Diffusion coefficient of an exclusion process with longer or concerted jumps

Each site of an infinite chain is empty (0) or holds a particle (1). Strings of adjacent sites change at these rates:
0100 ⇌ 0010: 2 both ways
0101 ⇌ 0011: 1 both ways
1100 ⇌ 1010: 1 both ways
1101 ⇌ 1011: 2 both ways
100 ⇌ 001: 1 both ways
1110 ⇌ 0111: 1 both ways
In equilibrium the sites are independent, and 0, 1 have probabilities 2/3, 1/3. Particles are conserved, so there is no gap: if nothing else is conserved, hydrodynamics predicts that a wave of small wave number k relaxes at the rate Dk². Bound the Green–Kubo coefficient D.

Bounds are rounded outwards (lower ones down, upper ones up). Percentages come from the printed bounds, and the one after “at least” is rounded down.

The density is 1/3, and the particle number's variance per site is χ = 2/9. By the Varadhan–Spohn formula, Dχ is the infimum of ΣPc(d + δG)². The sum is over the forward moves, of probability P, rate c and particle displacement d, and δG is the change in any weighted count G of local patterns. G = 0 gives Dχ ≤ (8/81)(2) + (4/81) + (4/81) + (2/81)(2) + (4/27)(4) + (2/81)(9) = 94/81, so D ≤ 47/9.

Upper bounds. Let N count a pattern, with * for any site. Scaling one count optimally removes b²/A, where b = ΣPc·d·δG and A = ΣPc·δG². For G = N(1*11) − N(11*1), the flux Pc splits by (d, δG) as (1, −1): 320/6561, (1, 0): 1420/6561, (1, 1): 448/6561, (1, 2): 80/6561, (2, −2): 16/19683, (2, −1): 368/19683, (2, 0): 716/6561, (2, 1): 368/19683, (2, 2): 16/19683, (3, −2): 32/59049, (3, −1): 304/59049, (3, 0): 262/19683, (3, 1): 304/59049, (3, 2): 32/59049. The distinct gains from a pattern of up to 4 sites that contains no 0, alone or less its mirror image:
G | b | A | D ≤
N(1*11) | 16/729 | 824/6561 | 5.205
N(1*11) − N(11*1) | 32/729 | 1472/6561 | 5.184

Lower bounds. Take other reversible rates a, of either sign, on the same moves, such that forward minus backward rates in a window equal h(window less its last site) − h(window less its first). Then ΣPa·δG = 0 for every G, and Cauchy–Schwarz gives Dχ ≥ (ΣPad)²/Σ(Pa²/c).
With each rule padded to 4 sites (an odd extra site goes on the right), take a = 5 for 0100→0010, 4 for 0101→0011, 4 for 1100→1010, 3 for 1101→1011, 6 for 1000→0010, 6 for 1001→0011, 9 for 1110→0111. Then h = 11[*1*] − [*11] + 6[1**] + [1*1] − 7[11*] + 9[111], where brackets test a pattern. So Dχ ≥ (92/27)²/(277/27), and D ≥ 5.092.
With each rule padded to 6 sites (an odd extra site goes on the right), take a = 7 for 001000→000100, 6 for 001001→000101, 6 for 101000→100100, 5 for 101001→100101, 4 for 001010→000110, 5 for 001011→000111, 3 for 101010→100110, 4 for 101011→100111, 4 for 011000→010100, 3 for 011001→010101, 5 for 111000→110100, 4 for 111001→110101, 3 for 011010→010110, 5 for 011011→010111, 5 for 111010→110110, 7 for 111011→110111, 7 for 010000→000100, 7 for 010001→000101, 7 for 010010→000110, 7 for 010011→000111, 7 for 110000→100100, 7 for 110001→100101, 7 for 110010→100110, 7 for 110011→100111, 11 for 011100→001110, 10 for 011101→001111, 10 for 111100→101110, 9 for 111101→101111. Then h = 14[**1**] − [**1*1] − 3[**11*] + 2[**111] + 7[*1***] + [*1**1] + 2[*1*1*] − 2[*1*11] − 10[*11**] + 13[*111*] − [*1111] + [1**1*] − [1*1**] + [1*111] − 2[11*1*] − [11*11] + 2[111**] + [111*1] − [1111*]. So Dχ ≥ (964/243)²/(10051/729), and D ≥ 5.136.

Optimizing over all patterns, or all such rates, within a window:
sites | independent choices of a | D ≥ | D ≤ | seconds
2 | – | – | 5.223 | <0.01
3 | – | – | 5.223 | <0.01
4 | 4 | 5.095 | 5.1836 | 0.01
5 | – | – | 5.1820 | 0.08
6 | 10 | 5.144 | 5.1803 | 0.1
7 | – | – | 5.1800 | 0.5
8 | 34 | 5.1728 | 5.1798 | 2
10 | 128 | 5.1777 | – | 2

So 5.1777 ≤ D ≤ 5.1798, a width of 0.041% of the upper bound. The uncorrelated estimate G = 0 is too high by at least 0.81%. With the same rates at other densities (a on 8 sites, G on 7):
density | bound from G = 0 | D ≥ | D ≤
1/19 | 5.715 | 5.712 | 5.713
1/7 | 5.368 | 5.352 | 5.355
3/5 | 6.360 | 6.302 | 6.313
9/11 | 8.455 | 8.432 | 8.438